Which of P, Q, G, T1 and T2 are needed: 8 electrons in 8 orbitals of the molecule C₂H₅FO (SMILES OCCF) with its C3–F bond stretched to 2.40 Å

The molecule C₂H₅FO (SMILES OCCF, with its heavy atoms numbered from the left), with its C3–F bond stretched from 1.38 to 2.40 Å. Bond lengths in Å: O–C2 1.40; C2–C3 1.53; C3–H9 1.09. We keep 8 electrons in 8 localized RHF/6-31G* orbitals, and freeze the other 26. Filled in the mean field: 1 = σ(O–C2), 2 = σ(C2–C3), 3 = σ(C3–H9), 4 = σ(C3–F). Empty: 5 = σ*(C3–F), 6 = σ*(C2–C3), 7 = σ*(O–C2), 8 = σ*(C3–H9).

H = Σ h_pq E_pq + ½ Σ (pq|rs)(E_pq E_rs − δ_qr E_ps), where E_pq = a_p†a_q + b_p†b_q, and a and b annihilate up and down electrons. Our bounds are for this finite model, defined by these rounded integrals, with h_pq = h_qp, (pq|rs) = (qp|rs) = (rs|pq) and all others zero. Repulsion integrals under 15 were replaced by their mean field. All energies are in millihartree.
h11 = −3334, h22 = −3633, h33 = −3241, h44 = −2482, h55 = −2842, h66 = −2686, h77 = −2330, h88 = −2316, h12 = −92, h13 = 35, h14 = −3, h16 = −52, h17 = 131, h18 = −22, h23 = −134, h24 = −19, h25 = −37, h26 = 80, h27 = 64, h28 = −56, h34 = −19, h35 = −41, h36 = 96, h37 = −7, h38 = −320, h45 = −287, h46 = 52, h48 = −36, h56 = 54, h57 = 25, h58 = −43, h67 = 43, h68 = 11, h78 = −44
(11|11) = 821, (11|22) = 382, (11|33) = 210, (11|44) = 177, (11|55) = 240, (11|66) = 412, (11|77) = 698, (11|88) = 212, (22|22) = 720, (22|33) = 415, (22|44) = 253, (22|55) = 453, (22|66) = 633, (22|77) = 421, (22|88) = 409, (33|33) = 712, (33|44) = 253, (33|55) = 454, (33|66) = 399, (33|77) = 232, (33|88) = 645, (44|44) = 674, (44|55) = 407, (44|66) = 243, (44|77) = 180, (44|88) = 246, (55|55) = 544, (55|66) = 429, (55|77) = 254, (55|88) = 437, (66|66) = 614, (66|77) = 455, (66|88) = 392, (77|77) = 668, (77|88) = 229, (88|88) = 640
(17|17) = 179, (23|23) = 16, (25|25) = 30, (26|26) = 151, (27|27) = 18, (28|28) = 19, (35|35) = 35, (36|36) = 18, (38|38) = 158, (45|45) = 136, (56|56) = 27, (58|58) = 25, (67|67) = 28, (68|68) = 18
(11|17) = 89, (11|18) = 22, (11|26) = 88, (11|27) = −32, (11|36) = −17, (11|37) = 19, (11|38) = 30, (11|45) = 33, (11|46) = −15, (11|67) = −22, (22|16) = 26, (22|17) = −80, (22|36) = −31, (22|38) = 96, (22|45) = 96, (22|46) = −22, (22|58) = −21, (33|17) = −30, (33|23) = 20, (33|26) = −93, (33|28) = 28, (33|37) = −31, (33|45) = 97, (33|48) = 18, (33|56) = 22, (44|25) = 18, (44|26) = −35, (44|35) = 21, (44|38) = 35, (44|45) = −165, (44|46) = 21, (44|56) = −23, (44|58) = 16, (55|16) = 15, (55|17) = −29, (55|26) = −102, (55|38) = 107, (55|45) = 58, (66|16) = 18, (66|17) = −87, (66|26) = 18, (66|36) = −24, (66|38) = 91, (66|45) = 89, (66|46) = −21, (66|58) = −15, (77|17) = 26, (77|18) = 16, (77|26) = 105, (77|27) = −20, (77|36) = −20, (77|37) = 18, (77|38) = 31, (77|45) = 37, (77|46) = −17, (88|17) = −27, (88|26) = −94, (88|28) = 20, (88|37) = −26, (88|38) = −19, (88|45) = 92, (88|48) = 17, (88|56) = 17
(16|67) = −16, (17|26) = −35, (25|35) = 15, (25|56) = −26, (26|38) = −41, (26|45) = −30, (27|67) = 20, (28|68) = −16, (35|58) = 26, (36|68) = 15, (38|45) = 31, (45|46) = −15

We want the energy E of the lowest singlet to within 1.5. In which order should the standard conditions be added, and which make others redundant? The variational 2-RDM (two-electron reduced density matrix) lower bound, or bootstrap, is a semidefinite program. Its unknowns are the one- and two-body moments (expectation values), and it minimizes ⟨H⟩ under conditions that the true state meets. The moments that it finds, the minimizer, need not be those of any state. They can be taken real, and averaged over spin rotations. They obey the sum rules ⟨N⟩ = 8, ⟨E_pq N⟩ = 8⟨E_pq⟩ and ⟨S²⟩ = 0, with ⟨b_p†a_q S₊⟩ = 0 since S₊ = Σ a_p†b_p annihilates a singlet. The usual conditions are ⟨O†O⟩ ≥ 0 for every O that removes two electrons (the P condition), adds two (Q) or moves one (G), and each splits into a singlet and a triplet block by the spin of O. We start with Q alone. We leave aside doublet T2, which is by far the largest block. At each step we try several further conditions, and keep the cheapest that meets the target, or else the cheapest that gains at least nine tenths as much as the best.

For orbital 1, say, α1 = a1†a1, β1 = b1†b1, α1′ = 1 − α1, n1 = E11, m1 = 2 − n1, S1 is its spin, and z1, s1 and d1 project on zero, single and double occupation. A configuration lists the number of electrons in each orbital. The upper bound comes from a trial state, here the lowest singlet eigenvector, at −15811.073. Its main configurations, with their weights rounded down, are 22220000 87.9%, 22202000 4.8%, 22211000 3.8%, 22020002 0.69%, 02220020 0.63%, 20220200 0.57%. Numbers are computed in floating point unless they are called proved. Proved bounds are rounded outwards. Unproved energies and gains can be off by 1 in their last digit, as we round them so that they add up. Working uses the printed numbers, an expectation value given without working uses the unrounded moments, and a 0 may be a small number rounded.

Step 1. Q alone gives −20391.170, which leaves a gap of 4580.097. We show a few of the moments, rounded, in units of 10⁻³. We mostly pick ones that differ a lot from the trial state's, or that a test below depends on.
moment | meaning | trial state | minimizer
d7 | σ*(O–C2) doubly occupied | 7 | −2970
d8 | σ*(C3–H9) doubly occupied | 8 | −2758
n7 | electrons in σ*(O–C2) | 15 | −1972
n7n8 | electrons in σ*(O–C2) times electrons in σ*(C3–H9) | 0 | 14661
S7·S8 | spin correlation of σ*(O–C2) and σ*(C3–H9) | 0 | −2801
E83 | an electron from σ(C3–H9) to σ*(C3–H9) | −37 | −829
E85 | an electron from σ*(C3–F) to σ*(C3–H9) | 13 | 454
Against the trial state, the minimizer changes the terms of H that move no electrons by −4287.55. Among the others, it saves most on moving an electron from σ(C3–H9) to σ*(C3–H9) (−300.54).

To find the numbered tests, we scan thousands of simple inequalities at the minimizer, and pick a few that it breaks, favouring short ones with a large estimated gain.

(1) An orbital that is empty or doubly occupied acts as a spin ½ (Anderson's pseudospin), which adding a pair flips. W = ¼[(n7 − 1)(n8 − 1) + (E78² + E87²)] is a product of the pseudospins of σ*(O–C2) and σ*(C3–H9). It is ¼ or −¾ if neither is singly occupied, and otherwise 0. So W ≤ ¼(1 − s7).
⟨¼(1 − s7) − W⟩ = ⟨¼ n8 + ½ d7 − ¼ n7n8 − ½ E87²⟩ = ¼(−1758) + ½(−2970) − ¼(14661) − ½(0) ≈ −5590, which is impossible. The trial state gives 8.6.

(2) This tests a diagonal element of G on σ*(O–C2), with u = α7.
⟨u†u⟩ = ⟨α7⟩ = ⟨½ n7⟩ = ½(−1972) = −986, which is impossible. The trial state gives 7.7.

Erdahl's T1 condition is ⟨O†O + OO†⟩ ≥ 0 for any sum O of products of three annihilators. The three-body terms cancel. T2 is like T1, but for products of a creator followed by two annihilators. Doublet or quartet limits O to that spin.
A condition's cost is its number of Lagrange multipliers: one for an equation or inequality, and r(r + 1)/2 for each spin block with r rows, which makes 6304 for P, Q and G. Its least eigenvalue is that of its matrix at the current minimizer, in the moments' units, with a row for each distinct product of operators. Its gain is the rise in the bound when we add it and solve again.
condition | cost | least eigenvalue | gain
singlet P | 666 | −2999 | 3466.684
triplet P | 406 | −1000 | 2929.331
singlet G | 2080 | −11998 | 4546.806
triplet G | 2080 | −5999 | 4080.902
doublet T1 | 14196 | −3000 | 4509.030
quartet T1 | 1596 | −1000 | 2937.864
quartet T2 | 25200 | −5999 | 4485.306
We keep singlet G, and the gap falls to 33.291.

Step 2.
moment | meaning | trial state | minimizer
n5 | electrons in σ*(C3–F) | 148 | 203
z3 | σ(C3–H9) empty | 8 | 24
S3·S8 | spin correlation of σ(C3–H9) and σ*(C3–H9) | −3 | −11
S5·S7 | spin correlation of σ*(C3–F) and σ*(O–C2) | 0 | −21
E62² | a pair from σ(C2–C3) to σ*(C2–C3) | −159 | −277
With K = n5 + n6 + n7 + n8 electrons excited, ⟨K(K − 1)⟩/⟨K⟩ would be 1 for double excitations alone. It is 0.89 in the trial state and 1.86 in the minimizer, whose excitations come in larger bunches.

(3) The spin of σ(C3–H9) can't pair fully with σ(C3–F) and σ*(C3–H9) at once. They have spin j ≤ 1, and its product with a spin ½ is at least −(j + 1)/2. So S3·(S4 + S8) ≥ −s3.
⟨s3 + S3·S4 + S3·S8⟩ = −13 + (−1) + (−11) = −25, which is impossible. The trial state gives 1.1.

(4) This tests the spins and occupations of σ(C3–H9) and σ*(C3–H9) with the G operators u = b3†a3, v = b1†a1 and w = b8†a8.
⟨u†u⟩ = ⟨α3β3′⟩ = ⟨½ m3 − z3⟩ = ½(35) − 24 = −6.5, which is already impossible
⟨v†v⟩ = ⟨α1β1′⟩ = ⟨½ m1 − z1⟩ = ½(27) − 18 = −4.5, which is already impossible
⟨w†w⟩ = ⟨α8β8′⟩ = ⟨½ n8 − d8⟩ = ½(20) − 8 = 2
⟨u†v⟩ = ⟨−a1†b3†b1a3⟩ = ⟨⅔ S1·S3⟩ = ⅔(6) = 4
⟨u†w⟩ = ⟨−a3†b8†b3a8⟩ = ⟨⅔ S3·S8⟩ = ⅔(−11) ≈ −7.3
⟨v†w⟩ = ⟨−a1†b8†b1a8⟩ = ⟨⅔ S1·S8⟩ = ⅔(4) ≈ 2.7
For O = 2u − v + w, ⟨O†O⟩ = 4(−6.5) + (−4.5) + 2 − 4(4) + 4(−7.3) − 2(2.7) ≈ −79, which is impossible. The trial state gives 4.2.

condition | cost | least eigenvalue | gain
singlet P | 666 | −47 | 11.425
triplet P | 406 | −8.0 | 8.811
triplet G | 2080 | −29 | 22.642
doublet T1 | 14196 | −51 | 26.887
quartet T1 | 1596 | −10 | 11.206
quartet T2 | 25200 | −36 | 29.293
We keep doublet T1, and the gap falls to 6.404.

Step 3. The unit is now 10⁻⁴.
moment | meaning | trial state | minimizer
d8 | σ*(C3–H9) doubly occupied | 79 | 37
m2n5 | holes in σ(C2–C3) times electrons in σ*(C3–F) | 64 | 307
n5n7 | electrons in σ*(C3–F) times electrons in σ*(O–C2) | 24 | 240
E71² | a pair from σ(O–C2) to σ*(O–C2) | −1683 | −1868
E83² | a pair from σ(C3–H9) to σ*(C3–H9) | −1753 | −1900
⟨K(K − 1)⟩/⟨K⟩ is 1.19, against 0.89 in the trial state.

(5) This tests the amplitude for moving a pair from σ(C3–H9) to σ*(C3–H9) with the P operators u = a8b8 and v = a3b3.
⟨u†u⟩ = ⟨α8β8⟩ = ⟨d8⟩ = 37
⟨v†v⟩ = ⟨α3β3⟩ = ⟨1 − m3 + z3⟩ = 10000 − 265 + 105 = 9840
⟨u†v⟩ = ⟨a8†b8†b3a3⟩ = ⟨½ E83²⟩ = ½(−1900) = −950
For O = 10u + v, ⟨O†O⟩ = 100(37) + 9840 + 20(−950) = −5460, which is impossible. The trial state gives 295.

(6) This tests the amplitude for moving a pair from σ(C3–H9) to σ*(C3–H9) with the G operators u = b3†a8 and v = b8†a3.
⟨u†u⟩ = ⟨β3′α8⟩ = ⟨¼ m3n8 + ⅓ S3·S8⟩ = ¼(304) + ⅓(−55) ≈ 58
⟨v†v⟩ = ⟨α3β8′⟩ = ⟨1 − ½ m3 − ½ n8 + ¼ m3n8 + ⅓ S3·S8⟩ = 10000 − ½(265) − ½(168) + ¼(304) + ⅓(−55) ≈ 9841
⟨u†v⟩ = ⟨−a8†b8†b3a3⟩ = ⟨−½ E83²⟩ = −½(−1900) = 950
For O = 10u − v, ⟨O†O⟩ = 100(58) + 9841 − 20(950) = −3359, which is impossible. The trial state gives 219.

condition | cost | least eigenvalue | gain
singlet P | 666 | −73 | 3.651
triplet P | 406 | −19 | 1.394
triplet G | 2080 | −44 | 3.475
quartet T1 | 1596 | −21 | 1.492
quartet T2 | 25200 | −30 | 3.025
We keep singlet P, and the gap falls to 2.753.

Step 4.
moment | meaning | trial state | minimizer
d8 | σ*(C3–H9) doubly occupied | 79 | 85
z3 | σ(C3–H9) empty | 83 | 95
m1m3 | holes in σ(O–C2) times holes in σ(C3–H9) | 3 | 164
m3n7 | holes in σ(C3–H9) times electrons in σ*(O–C2) | 4 | 158
E62² | a pair from σ(C2–C3) to σ*(C2–C3) | −1590 | −1650
Against the trial state, the minimizer changes the terms of H that move no electrons by +6.37. Among the others, it saves most on moving a pair from σ(C2–C3) to σ*(C2–C3) (−0.89), then a pair from σ(C3–H9) to σ*(C3–H9) (−0.78), then a pair from σ(C3–F) to σ*(C3–F) (−0.74).
⟨K(K − 1)⟩/⟨K⟩ is 1.23, against 0.89 in the trial state.

(7) This tests the spins and occupations of σ(C3–H9), σ*(C3–F) and σ*(C3–H9) with the T2 operators u = b3†a3a5, v = b8†a5a8 and w = b4†a4a5, writing (u,v) for ⟨u†v + vu†⟩.
(u,u) = ⟨α3β3′α5 + α3′β3α5′⟩ = ⟨½ m3 − z3 + ⅔ S3·S5⟩ = ½(231) − 95 + ⅔(−2) ≈ 19.2
(v,v) = ⟨α5α8β8′ + α5′α8′β8⟩ = ⟨½ n8 − d8 + ⅔ S5·S8⟩ = ½(212) − 85 + ⅔(−13) ≈ 12.3
(w,w) = ⟨α4β4′α5 + α4′β4α5′⟩ = ⟨½ m4 − z4 + ⅔ S4·S5⟩ = ½(1540) − 541 + ⅔(−325) ≈ 12.3
(u,v) = ⟨a3†b8†b3a8⟩ = ⟨−⅔ S3·S8⟩ = −⅔(−30) = 20
(u,w) = ⟨−a3†b4†b3a4⟩ = ⟨⅔ S3·S4⟩ = ⅔(−6) = −4
(v,w) = ⟨a4†b8†b4a8⟩ = ⟨−⅔ S4·S8⟩ = −⅔(−1) ≈ 0.7
For O = 2u − 2v + w, (O,O) = 4(19.2) + 4(12.3) + 12.3 − 8(20) + 4(−4) − 4(0.7) = −40.5, which is impossible. The trial state gives 18.2.

(8) This tests the amplitude for moving an electron from σ*(C3–F) to σ*(C3–H9) with the G operators u = b8†a8, v = b3†a3 and w = b8†a5.
⟨u†u⟩ = ⟨α8β8′⟩ = ⟨½ n8 − d8⟩ = ½(212) − 85 = 21
⟨v†v⟩ = ⟨α3β3′⟩ = ⟨½ m3 − z3⟩ = ½(231) − 95 = 20.5
⟨w†w⟩ = ⟨α5β8′⟩ = ⟨½ n5 − ¼ n5n8 + ⅓ S5·S8⟩ = ½(1552) − ¼(75) + ⅓(−13) ≈ 753
⟨u†v⟩ = ⟨−a3†b8†b3a8⟩ = ⟨⅔ S3·S8⟩ = ⅔(−30) = −20
⟨u†w⟩ = ⟨a8†a5 − a8†a5β8⟩ = ⟨½ E85 − ½ E85n8⟩ = ½(143) − ½(7) = 68
⟨v†w⟩ = ⟨−a3†b8†b3a5⟩ = ⟨⅙ E85m3 − ⅓ E83E35⟩ = ⅙(21) − ⅓(10) ≈ 0.2
For O = 10u + 9v − w, ⟨O†O⟩ = 100(21) + 81(20.5) + 753 + 180(−20) − 20(68) − 18(0.2) ≈ −450, which is impossible. The trial state gives 407.

condition | cost | least eigenvalue | gain
triplet P | 406 | −4.4 | 0.169
triplet G | 2080 | −12 | 0.721
quartet T1 | 1596 | −12 | 0.493
quartet T2 | 25200 | −17 | 1.257
We keep quartet T2, and the gap falls to 1.496.

That meets the target. Have later blocks made earlier ones redundant? We try without each, as long as one of P, Q and G stays whole to keep the moments bounded.
without | cost saved | gap
singlet G | 2080 | 27.651
doublet T1 | 14196 | 1.874
singlet P | 666 | 3.379
quartet T2 | 25200 | 2.753
The target needs each of these.

T2′ extends T2 by letting each of its two squares add its own single annihilators, on any of the same orbitals, to O.
We are left with singlet Q, triplet Q, singlet G, doublet T1, singlet P and quartet T2, which cost 43214 and leave 1.496. For comparison, P, Q and G leave 6.401, and all nine blocks leave 1.385. Adding all of T2′ to those, at a cost of 164856, would leave 0.145.

For the conditions that we kept, the Lagrange multipliers write H as a constant plus terms with nonnegative expectation values (a sum-of-squares certificate, too long to print). Rounding them and the trial state, checking in exact arithmetic and rounding the result outwards proves −15812.569 ≤ E ≤ −15811.072.
Evaluating the certificate in the trial state shows where the remaining gap is, rounded so as to add up: 0.108 in singlet Q, 0.045 in triplet Q, 0.603 in singlet G, 0.253 in doublet T1, 0.054 in singlet P and 0.433 in quartet T2.